Frustrating spins 1/2 on a cuboctahedron

All 12 sites have spin s = 1/2. H = Σ J Sᵢ·Sⱼ over 24 bonds:
J = 1 on 1–2, 1–3, 1–6, 1–7, 2–8, 3–5, 4–5, 4–10, 5–6, 5–11, 7–8, 8–9, 8–12, 9–10, 10–11, 10–12
J = x on 2–3, 2–9, 3–4, 4–9, 6–7, 6–11, 7–12, 11–12
As x rises from 0, bound the first point x* at which the ground state's total spin changes.

Bounds are rounded outwards (lower ones down, upper ones up), and the intercepts and slopes of the states' lines are rounded up. Percentages come from the printed bounds.

Write H = A + xB. For x ≤ 0, Lieb–Mattis applies to the sublattices {1,5,8,10} and {2,3,4,6,7,9,11,12}, of spins 4×1/2 = 2 and 8×1/2 = 4, so S = 2. Let E be the lowest energy with S = 2, and F that of the other 6 sectors. Certified diagonalization (<0.1 s) gives, at x = 0:
S | multiplets | energy ≥ | slope ⟨B⟩ ≤
0 | 132 | −4.837 | −0.192
1 | 297 | −5.194 | 0.658
2 | 275 | −5.825 | 1.736
3 | 154 | −4.045 | 1.804
4 | 54 | −1.762 | 1.889
5 | 11 | 0.999 | 2.001
The one sector left out has energy ≥ 3.999.

Split B into solvable pieces, with S(…) summing spins:
  S(2,4)·S(3,9) ≥ −1×(1 + 1) = −2; likewise S(6,12)·S(7,11)
So B ≥ −2×2 = −4. By Weyl, F ≥ −5.194 − 4x while E's state at x = 0 gives E ≤ −5.824 + 1.736x, so x* ≥ 0.63/5.736 ≥ 0.109.

E and F are concave, so they lie above their chords and below their states' lines ⟨A⟩ + x⟨B⟩. The spin holds while one of E's lines is under F's chords, and has changed once one of F's lines is under E's chords. A coarse scan first finds the spin changed at x = 1, so start there.
x = 1: E ≥ −4.369 with line −2.912 − 1.456x, and F ≥ −5.445 (S = 0) with line −3.629 − 1.814x.
  −5.824 + 1.736x minus F's chord is −0.63 at 0 and 1.357 at 1, so x* ≥ 1×0.63/1.987 ≥ 0.31.
  −3.629 − 1.814x minus E's chord is 2.196 at 0 and −1.074 at 1, so x* ≤ 1×2.196/3.27 ≤ 0.68.
x = 0.5: E ≥ −4.986 with line −5.785 + 1.601x, and F ≥ −4.965 (S = 0) with line −4.797 − 0.333x.
  [0, 0.5] is safe: at worst, at 0.5, −4.984 < −4.965.
  −5.785 + 1.601x minus F's chord is −0.0195 at 0.5 and 1.261 at 1, so x* ≥ 0.5 + 0.5×0.0195/1.2805 ≥ 0.5076.
  −4.797 − 0.333x minus E's chord is 0.0225 at 0.5 and −0.761 at 1, so x* ≤ 0.5 + 0.5×0.0225/0.7835 ≤ 0.5144.
x = 0.518: E ≥ −4.9566 with line −5.7818 + 1.5932x, and F ≥ −4.9703 (S = 0) with line −4.7935 − 0.341x.
  −5.7818 + 1.5932x minus F's chord is −0.0202 at 0.5 and 0.0137776 at 0.518, so x* ≥ 0.5 + 0.018×0.0202/0.0339776 ≥ 0.5107.
  −4.7935 − 0.341x minus E's chord is 0.022 at 0.5 and −0.013538 at 0.518, so x* ≤ 0.5 + 0.018×0.022/0.035538 ≤ 0.5112.

So 0.5107 ≤ x* ≤ 0.5112. The width is 0.098% of the lower end, and Weyl's bound reached 21% of that end. To first order in x, S = 0 would cross at (−4.837 + 5.825)/(1.736 + 0.192) ≈ 0.512. Classical spins start to cant near 0.500. Further diagonalization finds a ground state with S = 0 at x = 0.513, 1, 1.5, 2, 3, 5 and 10.